Weighted cluster bounds for the infinite-U Hubbard model on the honeycomb lattice at n = 7/8

Spin-½ electrons move on an infinite two-dimensional lattice with sites A and B in each cell, and the operators c are projected so that no site is doubly occupied. Each cell's bonds, with the far end's cell offset in brackets, are A–B, B–A(1,0), B–A(0,1). Each site has three bonds.

  H = −Σ_bonds t T_ij,

with T_ij = Σ_σ (c†_iσ c_jσ + h.c.) and n_i = n_i↑ + n_i↓. Here t = 1. There are n = 7/8 electrons per site, or 7/4 per cell, and e is the ground-state energy per site. How well do clusters of 2 to 10 sites bound e from below?

Bounds are rounded outwards (lower ones down, upper ones up), and a tiny safety margin can shift even round values. Unless stated otherwise, gaps and percentages come from the printed numbers.

Single bonds. First write H as a sum of two-site operators h.
  3 per cell: h = −T_12. With N = 0 to 2 electrons the lowest levels are 0, −1 and 0.
A bond holds N = 7/4 on average, and the cheapest mixture has N = 1 and 2, with weights 1/4 and 3/4, so e ≥ 3/2 × [1/4 × (−1) + 3/4 × (0)] = −0.3750.

Upper bounds come from trial states. Uncorrelated sites, filled at random, have energy 0. A Fermi sea with one fixed spin direction on each site (a net spin of 0.44 per site) gives e ≤ −0.3211. Separate strips holding 11/12 of the bonds, in matrix-product states of bond dimension 50, give e ≤ −0.3043. A gap is the distance from a lower bound to −0.3211, relative to the energy 0.3211 gained over the uncorrelated sites.

Anderson's clusters. Averaging a ground state over the lattice's symmetries keeps its energy and gives equivalent terms equal means. All sites are equivalent. So if a cluster operator h has the same total coefficient, for each type of term, as one cell of H − μ Σ n_i, then 2e − 1.75μ = ⟨h⟩, which is at least the lowest level λ of h over all sectors of particle number and Sᶻ. Each bound has its own best μ, and a cluster's means refer to a mixture of the lowest states of h with the right density. The table gives the lower bound on e when each total is shared equally, and when the shares are optimized. Sites are named by position, so B10 is site B of cell (1,0).
row | sites | shape | bonds | largest sector | equal weights | optimized | gap | seconds
(a) | A00 B00 A01 | path | 2 | 6 | −0.3978 | −0.3751 | 17% | <0.1
(b) | A00 B00 A01 A10 | star | 3 | 12 | −0.4331 | −0.3751 | 17% | <0.1
(c) | A01 B01 A10 B10 A11 | path | 4 | 30 | −0.4060 | −0.3751 | 17% | <0.1
(d) | A00 B00 A01 B01 A10 | tree | 4 | 30 | −0.4331 | −0.3751 | 17% | <0.1
(e) | B00 A01 B01 A10 B10 A11 | 6-ring | 6 | 90 | −0.3751 | −0.3751 | 17% | <0.1
(f) | A01 B01 A02 B10 A11 B11 | tree | 5 | 90 | −0.4501 | −0.3751 | 17% | 0.1
(g) | A00 B00 A01 B01 A10 B10 A11 | 6-ring, one dangling site | 7 | 210 | −0.3940 | −0.3751 | 17% | 0.2
(h) | A01 B01 A02 B02 B10 A11 B11 | tree | 6 | 210 | −0.4491 | −0.3751 | 17% | 0.4
(i) | A01 B01 A02 B02 B10 A11 B11 A12 | 6-ring, two dangling sites | 8 | 560 | −0.4113 | −0.3751 | 17% | 0.5
(j) | A01 B01 A02 A10 B10 A11 B11 A20 | tree | 7 | 560 | −0.4577 | −0.3751 | 17% | 0.5
(k) | A01 B01 A02 B02 B10 A11 B11 A12 A21 | 6-ring, three dangling sites | 9 | 1680 | −0.4134 | −0.3677 | 15% | 1
(l) | B00 A01 B01 A02 B02 A10 B10 A11 B11 A12 | two 6-rings | 11 | 4200 | −0.3751 | −0.3628 | 13% | 3
(m) | A01 B01 A02 B02 B10 A11 B11 A12 B12 A21 | 6-ring, four dangling sites | 10 | 4200 | −0.4163 | −0.3629 | 13% | 8
With equal weights (b), (c), (d), (f), (g), (h), (i), (j), (k) and (m) each lose to some smaller cluster. Optimized, (k) with 9 sites beats every equal-weight row.

Number the sites as listed, from 1. Row (k) has bonds 12 23 26 34 48 56 67 78 79. In its certificate, at μ = 2.46, h is the sum over rows of the coefficient times the average of the operators.
operators | equal share | mean at equal shares (uncertified) | optimized coefficient, rounded
T_ij, total −3:
  T_12, T_79 | 2/9 | 0.19 | −0.49
  T_23, T_78 | 2/9 | 0.31 | −0.69
  T_26, T_67 | 2/9 | 0.43 | −1.05
  T_34, T_48 | 2/9 | 0.21 | −0.52
  T_56 | 1/9 | 0.21 | −0.25
n_i, total −4.92:
  n_1, n_9 | 2/9 | 0.96 | −0.29
  n_2, n_7 | 2/9 | 0.79 | −1.96
  n_3, n_8 | 2/9 | 0.88 | −0.97
  n_4 | 1/9 | 0.90 | −0.4
  n_5 | 1/9 | 0.95 | −0.14
  n_6 | 1/9 | 0.76 | −1.16
With 0, 1, 2, … electrons the lowest levels are about 0.00, −1.89, −3.13, −3.96, −4.52, −4.82, −4.96, −5.041, −5.040, −4.92. The proved minimum gives e ≥ [−5.0407 + 2.46 × 1.75]/2 ≥ −0.3679. A separate certificate, not shown, has less rounded coefficients, and its own minimum over all particle numbers gives −0.3677. Equal weights let ⟨T_26⟩ exceed ⟨T_12⟩ by 0.24, and the optimum brings both to about 0.25.

Reweighting (k) gains 0.0457, or 50% of its gap at equal weights. By the unrounded bounds of separate runs, reweighting only n_i gives 99% of that gain and only T_ij gives 81%.

Result: −0.3628 ≤ e ≤ −0.3211, a gap of 13%. The lower bound comes from row (l), by a separate certificate that is not shown.